Bazley's matrices for the lowest Pᵒ state of two particles of masses 3 and 1 around a charge 2

In the continuum, with a fixed nucleus, in units of 1/2 bohr and 4 hartree,
H = p₁²/6 + p₂²/2 − 1/r₁ − 1/r₂ + 1/(2r₁₂).
Bound E, the bottom of the spectrum with L = 1 and odd parity.

Final and intermediate bounds are rounded outwards (lower ones down, upper ones up), with their coefficients rounded in the safe direction. Gaps come from the printed bounds.

1. No repulsion. The lowest Pᵒ levels Eₖ are −13/8 (1s2p), −14/9 (1s3p), −49/32 (1s4p) and −38/25 (1s5p), with the continuum at −3/2, so E ≥ −1.625. The radial functions, before normalizing, are
1s of particle 1: e^(−3r); 2p of particle 2: r·e^(−r/2); 3p of particle 2: (6r − r²)e^(−r/3); 4p of particle 2: (80r − 20r² + r³)e^(−r/4).

2. The matrix B of r₁₂. With x < y the two radii, r₁₂'s Legendre series contains (x²/(3y) + y)P₀. Call the radial integrals Dₖ. For example, particle 1's 1s cloud, spherically averaged, lies at a mean distance r + 1/(9r) − (1/(9r) + 1/6)e^(−6r) from a point at radius r.
B₁₁ = D₀ ≈ 5.02776
B₁₂ = D₀ ≈ −1.76266
B₂₂ = D₀ ≈ 12.5123
B₁₃ = D₀ ≈ −0.736475
B₂₃ = D₀ ≈ −3.75748
B₃₃ = D₀ ≈ 23.0069

3. Projecting the repulsion. On any span of these states, 1/(2r₁₂) ≥ B⁻¹/2 by Cauchy–Schwarz, while states outside it keep at least the next bare level. With 1s2p alone, B₁₁ ≤ 5.0278 gives E ≥ min(−13/8 + 1/(2·5.0278), −14/9) = −14/9 ≥ −1.55556.
For more states, let M = 2B + diag(1/(Eₖ − e)). By Sylvester's law of inertia, the projected operator has as many levels below e as there are Eₖ < e, less the number of M's negative pivots. Each M below comes from the rounded B, and its pivots have the same signs with the exact B.
With 1s3p added, at e = −1.53209, above two bare levels, M ≈ [−0.70758, −3.52532; −3.52532, −17.5911] has pivots −0.71, −0.027. So E ≥ −1.53209.
With 1s4p added, at e = −1.53209, above two bare levels, M ≈ [−0.70758, −3.52532, −1.472950; −3.52532, −17.5911, −7.51496; −1.472950, −7.51496, 1236.4900] has pivots −0.71, −0.027, 1241. So E ≥ −1.53209.

4. A trial state. Couple the orbitals e^(−12r) (s) and r·e^(−r) (p), which have ⟨p²⟩ = 144 and 1, and ⟨1/r⟩ = 12 and 1/2.
The first has the potential 1/r − (1/r + 12)e^(−24r), which over the second's radial density (4r⁴/3)e^(−2r) gives F⁰ ≈ 1/2 − 0.000018 − 0.000032 = 0.499950.
Multiplying the exponents by t gives ⟨H⟩ ≤ 24.5t² − 12.25002t, whose minimum at t ≈ 0.2500 proves E ≤ −1.53125.

Result: −1.53209 ≤ E ≤ −1.53125. Relative to the trial energy's rise above step 1, 0.09375, the gaps are 25.9% (one state), 0.90% (two states) and 0.90% (three states). Removing the outer particle within this sector takes between 0.125 and 0.1284 hartrees.

Second case. With a fixed nucleus, in units of 1/3 bohr and 9 hartree,
H = p₁²/6 + p₂²/2 − 1/r₁ − 1/r₂ + 1/(3r₁₂).

1. No repulsion. As in the last case.

2. The matrix B of r₁₂. As in the last case.

3. Projecting the repulsion. On any span of these states, 1/(3r₁₂) ≥ B⁻¹/3 by Cauchy–Schwarz, while states outside it keep at least the next bare level. With 1s2p alone, B₁₁ ≤ 5.0278 gives E ≥ min(−13/8 + 1/(3·5.0278), −14/9) ≥ −1.55871.
For more states, let M = 3B + diag(1/(Eₖ − e)).
With 1s3p added, at e = −1.55839, above one bare level, M ≈ [0.07052, −5.28798; −5.28798, 390.3397] has pivots 0.071, −6.18. So E ≥ −1.55839.
With 1s4p added, at e = −1.55818, above one bare level, M ≈ [0.11770, −5.28798, −2.209425; −5.28798, 418.5699, −11.27244; −2.209425, −11.27244, 106.1540] has pivots 0.12, 181, −2.83. So E ≥ −1.55818.
Likewise, at e = −1.52578, above three bare levels, M ≈ [5.00467, −5.28798, −2.209425; −5.28798, 3.9523, −11.27244; −2.209425, −11.27244, −113.7947] has pivots 5.00, −1.64, −1.53, so the second Pᵒ level is at least −1.52578.

4. A trial state. Couple the orbitals e^(−9r) (s) and r·e^(−r) (p), which have ⟨p²⟩ = 81 and 1, and ⟨1/r⟩ = 9 and 1/2.
The first has the potential 1/r − (1/r + 9)e^(−18r), which over the second's radial density (4r⁴/3)e^(−2r) gives F⁰ = 1/2 − 0.00005 − 0.00009 = 0.49986.
Multiplying the exponents by t gives ⟨H⟩ ≤ 14t² − 9.33338t, whose minimum at t ≈ 0.3333 proves E ≤ −1.55557.

Result: −1.55818 ≤ E ≤ −1.55557. Relative to the trial energy's rise above step 1, 0.06943, the gaps are 4.5% (one state), 4.1% (two states) and 3.8% (three states). Removing the outer particle within this sector takes between 0.500 and 0.524 hartrees.

Third case. With a fixed nucleus, in units of 1/4 bohr and 16 hartree,
H = p₁²/6 + p₂²/2 − 1/r₁ − 1/r₂ + 1/(4r₁₂).

1. No repulsion. As in the last case.

2. The matrix B of r₁₂. As in the last case.

3. Projecting the repulsion. On any span of these states, 1/(4r₁₂) ≥ B⁻¹/4 by Cauchy–Schwarz, while states outside it keep at least the next bare level. With 1s2p alone, B₁₁ ≤ 5.0278 gives E ≥ min(−13/8 + 1/(4·5.0278), −14/9) ≥ −1.57528.
For more states, let M = 4B + diag(1/(Eₖ − e)).
With 1s3p added, at e = −1.57407, above one bare level, M ≈ [0.47625, −7.05064; −7.05064, 104.0611] has pivots 0.48, −0.32. So E ≥ −1.57407.
With 1s4p added, at e = −1.57373, above one bare level, M ≈ [0.60646, −7.05064, −2.945900; −7.05064, 105.0715, −15.02992; −2.945900, −15.02992, 115.5681] has pivots 0.61, 23.1, −3.86. So E ≥ −1.57373.
Likewise, at e = −1.53296, above two bare levels, M ≈ [9.24620, −7.05064, −2.945900; −7.05064, 5.7927, −15.02992; −2.945900, −15.02992, 676.8229] has pivots 9.25, 0.42, −41.1, so the second Pᵒ level is at least −1.53296.

4. A trial state. Couple the orbitals e^(−8r) (s) and r·e^(−r) (p), which have ⟨p²⟩ = 64 and 1, and ⟨1/r⟩ = 8 and 1/2.
The first has the potential 1/r − (1/r + 8)e^(−16r), which over the second's radial density (4r⁴/3)e^(−2r) gives F⁰ ≈ 1/2 − 0.0000762 − 0.0001355 = 0.4997883.
Multiplying the exponents by t gives ⟨H⟩ ≤ 11.16667t² − 8.375052t, whose minimum at t ≈ 0.3750 proves E ≤ −1.57033.

Result: −1.57373 ≤ E ≤ −1.57033. Relative to the trial energy's rise above step 1, 0.05467, the gaps are 9.1% (one state), 6.8% (two states) and 6.2% (three states). Removing the outer particle within this sector takes between 1.125 and 1.180 hartrees.